Is there a complete gap above band 1 of an oblique lattice with plane group p2?

An atom in the infinite continuum has H = −∇² + V with

V = −1.5 cos y + 1.5 cos(x − y).

The coordinates are the phases bᵢ·r of the cell's reciprocal basis, so ∇² = ∂x² + 0.5∂x∂y + 2∂y², with energies in units of ħ²b₁²/2m. Reciprocal vectors G = (h, j) have integer entries, and |G|² = h² + 0.5hj + 2j². Bound Δ = min E₂(k) − max E₁(k), over the whole Brillouin zone of the primitive cell. Γ is the point k = 0.

Bounds are rounded outwards (lower ones down, upper ones up), and squared distances are rounded up. Percentages and bounds on Δ come from the printed numbers, unless marked “before rounding” or “by slope”.

Term by term, V ≥ v = −(1.5×1 + 1.5×1) = −3. Treated as separate oscillators (uncertified), the wells give Δ ≈ 1.2.

well at (in units of π) | per primitive cell | V | curvatures κ | quanta √(2κ) | lowest level
(1, 0) | 1 | −3.00 | 0.723, 6.03 | 1.20, 3.47 | −0.67

Symmetry and time reversal leave 1/2 of the zone, a polygon with corners (4/31, −16/31), (−4/31, 16/31), (19/31, −14/31), (12/31, 14/31) and (12/31, −17/31), where |k|² ≤ 20/31. Plane waves up to a cutoff give upper bounds. On the rest H(k) ≥ d(G) = (|G| − |k|max)² − 3. If every d exceeds 0.2, subtracting Σ V|G⟩⟨G|V/(d − 0.2) over them (Schur) gives a lower matrix, whose levels below 0.2 are lower bounds at every k. Where a coarse search puts the edges, the two matrices give:

G² up to | waves | least d | E₁ at (1/2, −1/2) | E₂ at (1/2, 0)
5 | 13 | (√7 − 0.803)² − 3 ≈ 0.4 | [−1.798, −0.745] | [−1.154, −0.179]
10 | 27 | (√12.5 − 0.803)² − 3 ≈ 4.5 | [−0.8986, −0.8914] | [−0.2047, −0.2010]
20.5 | 51 | (√22.5 − 0.803)² − 3 ≈ 12.5 | [−0.89614, −0.89574] | [−0.202704, −0.202664]
41 | 97 | (√45 − 0.803)² − 3 ≈ 31.9 | [−0.896037, −0.896036] | [−0.202688, −0.202687]

With 97 waves, the symmetry points and corners show that Δ ≤ −0.202 + 0.897 = 0.695:

k | levels for V = 0 | E₁ | E₂
Γ | 0, 1 (×2) | [−0.963, −0.962] | [0.111, 0.112]
(1/2, 0) | 1/4 (×2) | [−0.921, −0.920] | [−0.203, −0.202]
(0, 1/2) | 1/2 (×2) | [−0.915, −0.914] | [0.059, 0.060]
(1/2, −1/2) | 5/8 (×2) | [−0.897, −0.896] | [−0.037, −0.036]
(4/31, −16/31) | 16/31 (×2) | [−0.912, −0.911] | [0.038, 0.039]
(19/31, −14/31) | 20/31 (×3) | [−0.898, −0.897] | [−0.041, −0.040]

In between, use that H(k) − |k|² is affine in k. Cut the domain into six cells and freeze the lowest state of each centre. Its energy is at least E₁ and convex in k, so the corners prove E₁ ≤ −0.498:

corners | top Ritz value there
(0, 0), (−4/31, 16/31), (12/31, 14/31) | −0.741, −0.812, −0.744
(4/31, −16/31), (0, 0), (8/31, −1/31) | −0.686, −0.903, −0.886
(4/31, −16/31), (19/31, −14/31), (8/31, −1/31) | −0.784, −0.788, −0.774
(4/31, −16/31), (19/31, −14/31), (12/31, −17/31) | −0.845, −0.822, −0.893
(8/31, −1/31), (0, 0), (12/31, 14/31) | −0.893, −0.878, −0.628
(8/31, −1/31), (19/31, −14/31), (12/31, 14/31) | −0.907, −0.532, −0.498

For E₂, cut the domain afresh, and in each cell add to the lower matrix a large multiple of the projector on the centre's lowest state. That has rank one, so the least eigenvalue μ is still at most E₂. For any point c, μ − |k − c|² is concave in k, so its least value at the corners bounds the whole cell. With rounded entries this gives E₂ ≥ −0.458:

corners | μ there | c | squared distance to c | least difference
(0, 0), (−4/31, 16/31), (12/31, 14/31) | 0.059, 0.035, −0.161 | (0.26, 0.3) | 0.287, 0.203, 0.072 | −0.233
(4/31, −16/31), (0, 0), (8/31, −1/31) | −0.002, 0.111, −0.106 | (0.21, −0.23) | 0.182, 0.126, 0.086 | −0.192
(4/31, −16/31), (19/31, −14/31), (8/31, −1/31) | −0.044, −0.104, −0.084 | (0.33, −0.29) | 0.166, 0.110, 0.129 | −0.214
(4/31, −16/31), (19/31, −14/31), (12/31, −17/31) | −0.023, −0.110, −0.041 | (0.45, −0.47) | 0.115, 0.029, 0.019 | −0.139
(8/31, −1/31), (0, 0), (12/31, 14/31) | −0.084, 0.052, −0.155 | (0.33, 0.24) | 0.164, 0.264, 0.099 | −0.254
(8/31, −1/31), (19/31, −14/31), (12/31, 14/31) | −0.118, −0.042, −0.080 | (0.5, 0.01) | 0.068, 0.413, 0.378 | −0.458

Conversely, E₁ ≥ −0.8960368 at (1/2, −1/2) and E₂ ≤ −0.2026874 at (1/2, 0), so Δ ≤ 0.6933494. The slack is the distance to that, as a share of its size. Now bisect the worst cell repeatedly, each half keeping its parent's bound if that is better. Here the corner values and distances aren't rounded. For comparison, the last column uses only that √(E + 3) has slope at most 1 in k, with at least as many cells.

cells | max E₁ ≤ | min E₂ ≥ | Δ ≥ | slack | time | Δ ≥, by slope
3 + 3 | −0.139 | −0.659 | −0.520 | 175% | 34 ms | −5.027
6 + 6 | −0.498 | −0.457 | 0.041 | 94% | 88 ms | −3.311
24 + 24 | −0.834 | −0.210 | 0.624 | 10% | 0.4 s | −0.733
100 + 100 | −0.8925 | −0.2027 | 0.6898 | 0.51% | 1.8 s | 0.090
400 + 100 | −0.8960355 | −0.2026876 | 0.6933479 | 0.00022% | 3.5 s | 0.456

So 0.6933479 ≤ Δ ≤ 0.6933494, and the gap is complete. Before rounding, the cutoff's uncertainty in the two levels behind the upper bound makes up 3.8% of this interval. Discarding the cells whose bounds rule them out puts the maximum within 0.071 of (1/2, −1/2) and the minimum within 0.0015 of (1/2, 0), up to symmetry, so the gap is indirect. The oscillator estimate is about 1.7 times the gap.

The same proof at other depths gives:

V scaled by | max E₁ | min E₂ | Δ
0.25 | [0.344, 0.345] | [0.223, 0.224] | [−0.122, −0.120]
0.5 | [−0.025, −0.022] | [0.139, 0.142] | [0.161, 0.167]
0.75 | [−0.443, −0.439] | [−0.002, 0.001] | [0.437, 0.444]
1 | [−0.8960368, −0.8960355] | [−0.2026876, −0.2026874] | [0.6933479, 0.6933494]

The gap opens between 0.25 and 0.5 times this depth.